Is there a complete gap above band 2 of a tetragonal lattice with space group P4̄2₁c?

An atom in the infinite continuum has H = −∇² + V with

V = 2.5 (cos x cos z + cos y cos z) + 2 (cos x sin 2z − cos y sin 2z) + 2 (sin 2x sin y − sin x sin 2y).

The coordinates are the phases bᵢ·r of the cell's reciprocal basis, so ∇² = ∂x² + ∂y² + 0.75∂z², with energies in units of ħ²b₁²/2m. Reciprocal vectors G = (h, j, l) have integer entries, and |G|² = h² + j² + 0.75l². Bound Δ = min E₃(k) − max E₂(k), over the whole Brillouin zone of the primitive cell.

Bounds are rounded outwards (lower ones down, upper ones up), and squared distances are rounded up. Percentages and bounds on Δ come from the printed numbers, unless marked “before rounding” or “by slope”.

Term by term V ≥ −(2.5×2 + 2×2 + 2×2) = −13, and subdividing the cell proves V ≥ v = −5.86. Treated as separate oscillators (uncertified), the wells give Δ ≈ 1.6.

well at (in units of π) | per primitive cell | V | curvatures κ | quanta √(2κ) | lowest level
(0.79, 0.31, 0.24) | 8 | −5.86 | 5.32, 9.03, 10.8 | 3.26, 4.25, 4.65 | 0.22
(0, 0, 1) | 2 | −5.00 | 2.50, 2.50, 3.75 | 2.24, 2.24, 2.74 | −1.39

Symmetry and time reversal leave 1/16 of the zone, a polyhedron with corners Γ = (0, 0, 0), Z = (0, 0, 1/2), X = (1/2, 0, 0), R = (1/2, 0, 1/2), M = (1/2, 1/2, 0) and A = (1/2, 1/2, 1/2), where |k|² ≤ 11/16. Plane waves up to a cutoff give upper bounds. On the rest H(k) ≥ d(G) = (|G| − |k|max)² − 5.86. If every d exceeds −0.8, subtracting Σ V|G⟩⟨G|V/(d + 0.8) over them (Schur) gives a lower matrix, whose levels below −0.8 are lower bounds at every k. Where a coarse search puts the edges, the two matrices give:

G² up to | waves | least d | E₂ at A | E₃ at M
3 | 29 | (√4 − 0.829)² − 5.86 ≈ −4.5 | ≤ −1.139, no lower bound | ≤ −0.268, no lower bound
5.75 | 81 | (√6.75 − 0.829)² − 5.86 ≈ −2.7 | ≤ −1.710, no lower bound | ≤ −0.939, no lower bound
9.75 | 147 | (√10 − 0.829)² − 5.86 ≈ −0.4 | [−4.921, −1.836] | [−3.989, −1.064]
14.75 | 277 | (√15.75 − 0.829)² − 5.86 ≈ 4.0 | [−1.918, −1.893] | [−1.232, −1.161]
20 | 455 | (√20.75 − 0.829)² − 5.86 ≈ 8.0 | [−1.9048, −1.9014] | [−1.1859, −1.1790]

With 455 waves, the symmetry points and corners show that Δ ≤ −1.179 + 1.905 = 0.726:

k | levels for V = 0 | lower bands, roughly | E₂ | E₃
Γ | 0, 3/4 (×2) | −2.00 | [−1.914, −1.911] | [−0.987, −0.979]
Z | 3/16 (×2), 19/16 (×8) | −1.96 | [−1.958, −1.955] | [−0.965, −0.957]
X | 1/4 (×2), 1 (×4) | −1.93 | [−1.934, −1.931] | [−1.116, −1.109]
R | 7/16 (×4) | −1.93 | [−1.933, −1.929] | [−1.126, −1.118]
M | 1/2 (×4) | −1.90 | [−1.906, −1.902] | [−1.186, −1.179]
A | 11/16 (×8) | −1.90 | [−1.905, −1.901] | [−1.121, −1.110]

In between, use that H(k) − |k|² is affine in k. Cut the domain into eight cells and freeze the two lowest states of each centre. Their top Ritz value is at least E₂ and convex in k, so the corners prove E₂ ≤ −1.761:

corners (worst 6 cells) | top Ritz value there
(1/4, 1/4, 1/4), X, R, A | −1.865, −1.817, −1.867, −1.761
(1/4, 1/4, 1/4), X, M, A | −1.864, −1.801, −1.828, −1.774
Γ, X, R, (1/4, 1/4, 1/4) | −1.776, −1.848, −1.804, −1.872
Γ, Z, R, (1/4, 1/4, 1/4) | −1.793, −1.887, −1.791, −1.873
(1/4, 1/4, 0), X, M, (1/4, 1/4, 1/4) | −1.885, −1.844, −1.804, −1.863
(1/4, 1/4, 1/4), (1/4, 1/4, 1/2), R, A | −1.874, −1.907, −1.852, −1.806

For E₃, cut the domain afresh, and in each cell add to the lower matrix a large multiple of the projector on the centre's two lowest states. That has rank two, so the least eigenvalue μ is still at most E₃. For any point c, μ − |k − c|² is concave in k, so its least value at the corners bounds the whole cell. With rounded entries this gives E₃ ≥ −1.276:

corners (worst 6 cells) | μ there | c | squared distance to c | least difference
(1/4, 1/4, 0), X, M, (1/4, 1/4, 1/4) | −1.119, −1.143, −1.256, −1.105 | (0.5, 0.36, 0) | 0.075, 0.130, 0.020, 0.122 | −1.276
(1/4, 1/4, 1/4), X, M, A | −1.107, −1.132, −1.221, −1.162 | (0.5, 0.34, 0.17) | 0.076, 0.138, 0.048, 0.108 | −1.270
(1/4, 1/4, 1/4), Z, R, A | −1.101, −0.972, −1.165, −1.221 | (0.44, 0.31, 0.5) | 0.087, 0.290, 0.100, 0.040 | −1.265
Γ, Z, R, (1/4, 1/4, 1/4) | −1.025, −0.975, −1.211, −1.099 | (0.36, 0, 0.36) | 0.227, 0.145, 0.035, 0.084 | −1.252
Γ, X, R, (1/4, 1/4, 1/4) | −1.009, −1.153, −1.180, −1.114 | (0.39, 0, 0.29) | 0.216, 0.076, 0.046, 0.084 | −1.229
(1/4, 1/4, 1/4), (1/2, 1/4, 1/4), R, A | −1.113, −1.137, −1.137, −1.177 | (0.5, 0.29, 0.5) | 0.111, 0.049, 0.085, 0.045 | −1.224

Conversely, E₂ ≥ −1.9048 at A and E₃ ≤ −1.179 at M, so Δ ≤ 0.7258. The slack is the distance to that, as a share of its size. Now bisect the worst cell repeatedly, each half keeping its parent's bound if that is better. Here the corner values and distances aren't rounded. For comparison, the last column uses only that √(E + 5.86) has slope at most 1 in k, with at least as many cells.

cells | max E₂ ≤ | min E₃ ≥ | Δ ≥ | slack | time | Δ ≥, by slope
3 + 3 | −1.672 | −1.341 | 0.331 | 54% | 2.1 s | −3.085
8 + 8 | −1.761 | −1.275 | 0.486 | 33% | 6.7 s | −2.204
40 + 40 | −1.859 | −1.190 | 0.669 | 7.8% | 32 s | −1.065
200 + 40 | −1.893 | −1.190 | 0.703 | 3.1% | 54 s | −0.195
800 + 40 | −1.901 | −1.190 | 0.711 | 2.0% | 130 s | 0.184

So 0.711 ≤ Δ ≤ 0.7258, and the gap is complete. Before rounding, the cutoff's uncertainty in the two levels behind the upper bound makes up 70% of this interval. The cells that could still hold the edges are too spread out to locate them. The oscillator estimate is about 2.2 to 2.3 times the gap.

The same proof at other depths gives:

V scaled by | max E₂ | min E₃ | Δ
0.25 | [0.315, 0.319] | [0.372, 0.373] | [0.053, 0.058]
0.5 | [−0.350, −0.346] | [0.011, 0.016] | [0.357, 0.366]
0.75 | [−1.102, −1.090] | [−0.523, −0.520] | [0.567, 0.582]
1 | [−1.9048, −1.901] | [−1.190, −1.179] | [0.711, 0.7258]